The mean repulsion in the lowest ²Pᵉ level of Fe²³⁺, from bounds on energies

Fe²³⁺ has three electrons around a clamped point nucleus of charge Z = 26. In the continuum, H = Σᵢ(pᵢ²/2 − 26/rᵢ) + Σᵢ<ⱼ 1/rᵢⱼ hartree. The sector ²Pᵉ has spin 1/2, L = 1 and even parity, with multiplets at E₁ ≤ E₂ ≤ …. Enclose the mean of A = Σᵢ<ⱼ 1/rᵢⱼ in the exact state at E₁.

Bounds are rounded outwards (lower ones down, upper ones up), with the last percentage rounded down. Widths and that percentage come from the printed numbers.

Let E(s) be the lowest ²Pᵉ level of H + sA. Using the exact state as a trial function for it gives E(s) ≤ E₁ + s⟨A⟩. So an upper bound on E₁ and a lower bound on E(s) confine ⟨A⟩, from below if s > 0 and from above if s < 0. With 300 Gaussians exp(−Σ aᵢⱼ rᵢ·rⱼ) times one component of u × v, with u and v linear in the rᵢ, projected on ²Pᵉ, E₁ ≤ −490.138386. That state has ⟨A⟩ = 16.389, which isn't a bound. A separate calculation gives E₁ ≥ −490.139 and E₂ ≥ −449.392.

The free step is s = −1, where the sector begins with 1s2p² at −507. It gives ⟨A⟩ ≤ 16.862. For comparison, unscreened orbitals (1s2p²) have, in Slater integrals, 2F⁰(1s,2p) + G¹(1s,2p)/3 + F⁰(2p,2p) − F²(2p,2p)/5 = (118/243 + 112/6561 + 93/512 − 9/512)Z ≈ 0.6667Z = 17.334.

Smaller steps need Temple's inequality, and so a lower bound ρ on the second level of H + sA. For s > 0, A ≥ 0 lets ρ stay at −449.392. For s < 0, H + sA = (1 − |s|)H + |s|(H − A), so ρ = −449.392(1 − |s|) − 507|s| will do. We reoptimize the Gaussians for each s, and use the form of the inequality that weights the residual by inverse kinetic energy, in ball arithmetic. The sixth column is the width of E(s)'s enclosure divided by the size of s.
s | ρ | E(s) ≤ | E(s) ≥ | ⟨A⟩ | width per step | seconds
−0.3 | −466.675 | −495.097598 | −495.098806 | ≤ 16.535 | 0.0040 | 24
−0.1 | −455.153 | −491.782023 | −491.783009 | ≤ 16.4463 | 0.0099 | 22
−0.03 | −451.121 | −490.630487 | −490.631430 | ≤ 16.4348 | 0.031 | 23
−0.01 | −449.969 | −490.302327 | −490.303226 | ≤ 16.4840 | 0.090 | 23
0.01 | −449.392 | −489.974541 | −489.975476 | ≥ 16.2910 | 0.094 | 22
0.03 | −449.392 | −489.647133 | −489.648076 | ≥ 16.3436 | 0.031 | 23
0.1 | −449.392 | −488.504175 | −488.505146 | ≥ 16.3324 | 0.0097 | 23
0.3 | −449.392 | −485.263998 | −485.265162 | ≥ 16.244 | 0.0039 | 22

The best steps are 0.03 and −0.03, so 16.3436 ≤ ⟨A⟩ ≤ 16.4348, a width of 0.56% of 16.389. At s = 0 the same inequality gives E₁ ≥ −490.139316, a width of only 9.3×10⁻⁴. The upper bounds at s = 0 and ±0.3 bend as −0.47s², so a step costs about 0.47|s| + 9.3×10⁻⁴/|s|. That is least at |s| = 0.044, where the two sides add up to 0.084, against the actual 0.091.

With −490.139 ≤ E₁ ≤ −490.138386, the virial theorem 2E₁ = ⟨A⟩ − 26⟨Σ1/rᵢ⟩ puts ⟨Σ1/rᵢ⟩ in [38.3315, 38.3352], against 39.00 without repulsion. By Jensen's inequality the mean distance between two electrons is at least 3/16.4348 ≥ 0.182, and the trial state's is 0.238. The unscreened 17.334 is at least 5.4% too high.